The valence population of Ga in BeGa from energy bounds alone

BeGa has a bond of 2.41 Å, with z pointing from Be to Ga. Ĥ is the Coulomb Hamiltonian of 5 electrons (30 more are frozen) in 8 orbitals: 8σ² 9σ² 4π¹ of Hartree–Fock (ROHF) in cc-pVTZ, and the 5 virtual combinations closest to the ANO-RCC-MB space. Its rounded integrals define a finite-basis problem, not the continuum one. Energies are in mEh, with totals counted from E(ROHF) = −1937.829 Eh. The spin-averaged Fock levels are 8σ −475 (68% on Ga), 9σ −283 (52% on Be), 4π −85/25, 10σ 25 (63% on Be), 5π 129/138 and 11σ 316 (52% on Be). Percentages are uncertified weights of orbitals on atoms and, below, of vectors in excitations i → a of the ROHF determinant (only the largest are listed).

ψ is the lowest of 252 ²B₁ states (in C₂v), and A is the valence population of Ga, the number of electrons in its atomic orbitals. Operators are projected on these states. Atomic orbitals are the valence ANO-RCC-MB functions, projected on the active orbitals and Löwdin-orthogonalized. Enclose ⟨A⟩ in ψ from the concavity of the lowest energy of Ĥ + λA, using a sharp floor under the second level and these trial states, found anew at each λ in fixed orbitals: configuration interaction truncated by excitation rank. Bounds are rounded outwards. Widths are taken from the printed bounds; other table entries, intermediate steps and diagnostics use unrounded values.

As exceptions, the worked example's bounds on ⟨A⟩, its δ, each λ* and ratios quoted in the text come from the printed numbers. The Ritz bound U is rounded up, and Temple's L down.

Shell by shell, ROHF gives 2×0.6731 (8σ) + 2×0.4831 (9σ) + 0.6919 (4π) ≈ 3.004. A's spectrum lies between A₋ = 0 and A₊ = 5. With ψ as a trial state, the lowest ²B₁ level of Ĥ + λ(A − 3) obeys E₀(λ) ≤ E₀(0) + λ(⟨A⟩ − 3). So ⟨A⟩ is enclosed by a Ritz bound U ≥ E₀(0) and Temple's L = E − σ²/(β − E) ≤ E₀(±λ), where E and σ are a trial state's mean energy and spread. β is the second level (at λ = 0, 65% 9σ → 10σ) rounded down, and is proved by an untimed Cholesky factorization after lifting the lowest state. λ is in mEh.

CISDT (154 functions) has U = −64.6. At λ = 200, L = −145.67 − 47.271²/(−58 + 145.67) ≈ −171.2, so ⟨A⟩ ≥ 3 + (−171.2 + 64.6)/200 ≈ 2.46. At λ = −100, L = −75.51 − 42.386²/(10 + 75.51) ≈ −96.6, so ⟨A⟩ ≤ 3 + (−64.6 + 96.6)/100 ≈ 3.32.
λ | E | σ | β | L | ⟨A⟩
−200 | −115.9 | 37.2 | −20 | −130.4 | ≤ 3.33
−100 | −75.5 | 42.4 | 10 | −96.6 | ≤ 3.32
−50 | −66.2 | 45.8 | 16 | −91.8 | ≤ 3.55
−20 | −64.3 | 47.5 | 16 | −92.5 | ≤ 4.40
0 | −64.7 | 48.4 | 14 | −94.5 | –
50 | −71.6 | 49.3 | 5 | −103.4 | ≥ 2.22
100 | −87.5 | 48.5 | −10 | −117.9 | ≥ 2.46
200 | −145.7 | 47.3 | −58 | −171.2 | ≥ 2.46

Summed over excited states, the uncertified curvature −E₀″(0) is χ = 2×0.0931²/82 (65% 9σ → 10σ) + 2×0.108²/113 (42% 4π → 5π) + 2×0.261²/199 (29% 9σ → 10σ) + 2×0.268²/209 (26% 8σ → 10σ) + … ≈ 0.00331. If the uncertainty δ = U − L(0) = 29.9 and χ stayed constant, ±λ would give a width of 2δ/λ + χλ, which is least, 0.89, at λ* = √(59.8/0.00331) ≈ 130. Of the actual 0.86, rounding aside, about 60% comes from curvature, 36% from the errors of L and the rest from the error of U.

For each trial space, trying round λ in a range set by λ*, the excitation gap and A's spread, and with the width in units of 0.0594, the distance from ROHF's 3.0043 to the uncertified true 2.9449:
trial | dimension | ms each | δ | λ* | best λ tried | lower | upper | width
ROHF | 1 | <0.1 | 2300 | 1200 | 20, −100 | A₋ | A₊ | 84
CIS | 10 | 0.3 | 2200 | 1200 | ±200 | A₋ | A₊ | 84
CISD | 60 | 0.5 | 48 | 170 | 100, −200 | 2.0 | 3.7 | 29
CISDT | 154 | 2 | 30 | 130 | 200, −100 | 2.46 | 3.32 | 14
CISDTQ | 233 | 3 | 0.70 | 21 | ±20 | 2.88 | 3.03 | 2.5

From CISDT to CISDTQ, δ shrinks 43-fold and the width 5.7-fold. Every interval contains the ROHF value, 3.004, so the direction of the correlation shift is not decided. Of the uncertified shift, −0.0594, changes of occupation (chiefly 8σ −0.059, 9σ −0.217, 4π +0.032, 10σ +0.140 and 5π +0.085) supply −0.0365. The other −0.0229 is off-diagonal, A_pq times the density matrix, with its largest terms from 9σ–10σ (2×0.361×(−0.0519) ≈ −0.037), 9σ–11σ (2×0.153×0.0368 ≈ 0.011) and 8σ–9σ (2×0.310×0.0148 ≈ 0.0092).

Varying Be–Ga, with new orbitals but λ kept near its best value above, CISDTQ gives:
Be–Ga | ROHF value | β − U | δ | λ | lower | upper
2.10 Å | 2.976 | 80 | 1.1 | ±20 | 2.83 | 3.01
2.41 Å | 3.004 | 81 | 0.70 | ±20 | 2.88 | 3.03
2.80 Å | 3.043 | 79 | 0.24 | ±10 | 2.951 | 3.028
3.30 Å | 3.039 | 84 | 0.038 | ±10 | 3.002 | 3.024
3.90 Å | 3.02 | 97 | 0.0048 | ±10 | 3.0074 | 3.0123